A ferromagnet with one antiferromagnetic bond on a sawtooth ring of three triangles

For spins ½, Dᵢⱼ = 1/4 − Sᵢ·Sⱼ projects a pair on its singlet. Up to which K is the polarized state, of energy 0, a ground state?
  (a) H = 4D₁₂ + 3D₁₃ + 3D₁₅ + 4D₁₆ + 4D₃₄ + 3D₃₅ + 4D₄₅ + 4D₅₆ − K·D₂₃
  (b) H = 4D₁₂ + 4D₁₃ + 4D₁₅ + D₁₆ + D₂₃ + D₃₄ + 4D₄₅ + D₅₆ − K·D₃₅
  (c) H = 4D₁₂ + D₁₃ + D₁₅ + 4D₂₃ + 4D₃₄ + D₃₅ + 4D₄₅ + 4D₅₆ − K·D₁₆

Bounds are rounded outwards (lower ones down, upper ones up).

(a) By the octopus inequality of Caputo, Liggett and Richthammer, a star of positive couplings obeys Σᵢ JᵢDₖᵢ ≥ Σ JᵢJⱼDᵢⱼ/ΣJ, summed over the pairs of its ends, just as a star of conductances equals a mesh. Remove sites 4, 6, 5 and 1 in turn:
  4D₃₄ + 4D₄₅ ≥ 2D₃₅, making 5D₃₅
  4D₁₆ + 4D₅₆ ≥ 2D₁₅, making 5D₁₅
  5D₁₅ + 5D₃₅ ≥ (5/2)D₁₃, making (11/2)D₁₃
  4D₁₂ + (11/2)D₁₃ ≥ (44/19)D₂₃
So H ≥ (44/19 − K)D₂₃, whatever the number of flipped spins.

One flipped spin with amplitudes cᵢ has 2⟨ψ|Dᵢⱼ|ψ⟩ = (cᵢ − cⱼ)². Take the network's voltages, in reverse order: c₂ = 19, c₃ = 0,
  c₁ = (8c₂ + 11c₃)/19 = 8
  c₅ = (c₁ + c₃)/2 = 4
  c₆ = (c₁ + c₅)/2 = 6
  c₄ = (c₃ + c₅)/2 = 2
Then 2⟨ψ|H|ψ⟩ = 4·11² + 3·8² + 3·4² + 4·2² + 4·2² + 3·4² + 4·2² + 4·2² − 19²K = 836 − 361K. The threshold is exactly K = 44/19 ≈ 2.3158.

Subtracting the mean of c leaves this unchanged, and makes the squared norm 481 − 39²/6 = 455/2. At K = 3, then, the ground-state energy is at least 44/19 − 3 = −13/19 ≥ −0.6843 and at most (836 − 1083)/(2·(455/2)) = −19/35 ≤ −0.5428. Numerically (uncertified) it is −0.555.

(b) Remove sites 2, 4, 6 and 1 in turn:
  4D₁₂ + D₂₃ ≥ (4/5)D₁₃, making (24/5)D₁₃
  D₃₄ + 4D₄₅ ≥ (4/5)D₃₅
  D₁₆ + D₅₆ ≥ (1/2)D₁₅, making (9/2)D₁₅
  (24/5)D₁₃ + (9/2)D₁₅ ≥ (72/31)D₃₅, making (484/155)D₃₅
So H ≥ (484/155 − K)D₃₅.

The voltages are c₃ = 155, c₅ = 0,
  c₁ = (16c₃ + 15c₅)/31 = 80
  c₆ = (c₁ + c₅)/2 = 40
  c₄ = (c₃ + 4c₅)/5 = 31
  c₂ = (4c₁ + c₃)/5 = 95
Then 2⟨ψ|H|ψ⟩ = 4·15² + 4·75² + 4·80² + 40² + 60² + 124² + 4·31² + 40² − 155²K = 75020 − 24025K. The threshold is exactly K = 484/155 ≈ 3.1226.

The squared norm becomes 42011 − 401²/6 = 91265/6. At K = 4, then, the ground-state energy is at least 484/155 − 4 = −136/155 ≥ −0.8775 and at most (75020 − 96100)/(2·(91265/6)) ≤ −0.6929. Numerically it is −0.734.

(c) Remove sites 2, 4, 3 and 5 in turn:
  4D₁₂ + 4D₂₃ ≥ 2D₁₃, making 3D₁₃
  4D₃₄ + 4D₄₅ ≥ 2D₃₅, making 3D₃₅
  3D₁₃ + 3D₃₅ ≥ (3/2)D₁₅, making (5/2)D₁₅
  (5/2)D₁₅ + 4D₅₆ ≥ (20/13)D₁₆
So H ≥ (20/13 − K)D₁₆.

The voltages are c₁ = 13, c₆ = 0,
  c₅ = (5c₁ + 8c₆)/13 = 5
  c₃ = (c₁ + c₅)/2 = 9
  c₄ = (c₃ + c₅)/2 = 7
  c₂ = (c₁ + c₃)/2 = 11
Then 2⟨ψ|H|ψ⟩ = 4·2² + 4² + 8² + 4·2² + 4·2² + 4² + 4·2² + 4·5² − 13²K = 260 − 169K. The threshold is exactly K = 20/13 ≈ 1.5385.

The squared norm becomes 445 − 45²/6 = 215/2. At K = 2, then, the ground-state energy is at least 20/13 − 2 = −6/13 ≥ −0.4616 and at most (260 − 338)/(2·(215/2)) = −78/215 ≤ −0.3627. Numerically it is −0.370.